Pairing the squares of a quadratic Hamiltonian

A particle in the plane has coordinates x, y and momenta p, q, with [x, p] = [y, q] = i. Find the lowest energy E₀ of H = (p − 4y)² + (3x + q)² + (3x − y)² + (x + 2y − p)².

E₀ is rounded down, and the product state's energy is rounded up. Percentages come from the rounded numbers as printed.

Number the squared operators in order, with [Lⱼ, Lₖ] = icⱼₖ. Then Lⱼ² + Lₖ² ≥ |cⱼₖ|, the difference being (Lⱼ ± iLₖ)†(Lⱼ ± iLₖ). The pairings give
  c₁₂ = −3 − 4 = −7 and c₃₄ = −3: H ≥ 10
  c₁₃ = −3 and c₄₂ = 3 + 2 = 5: H ≥ 8
  c₁₄ = −1 and c₂₃ = 1: H ≥ 2

Rotating L₂, L₃ and L₄ keeps H, and turns the first pairing's bound into n·(e ± b) for any unit vector n, where e and b are the two columns above. A rotation of all four makes two pairs that commute with each other, so the best n is sharp. Here e + b = (−10, 2, 0) and e − b = (−4, −8, −2), with squared lengths 104 and 84. So E₀ = 2√26 > 10.198.

With symmetrized products, H = 19x² − 2xy − 2xp + 6xq + 21y² − 12yp + 2p² + q². The best centred product state has √(19·2 − 1²) + √(21·1) = √21 + √37 < 10.666, which is 4.6% too high, while the best plain pairing, 10, is 1.9% too low.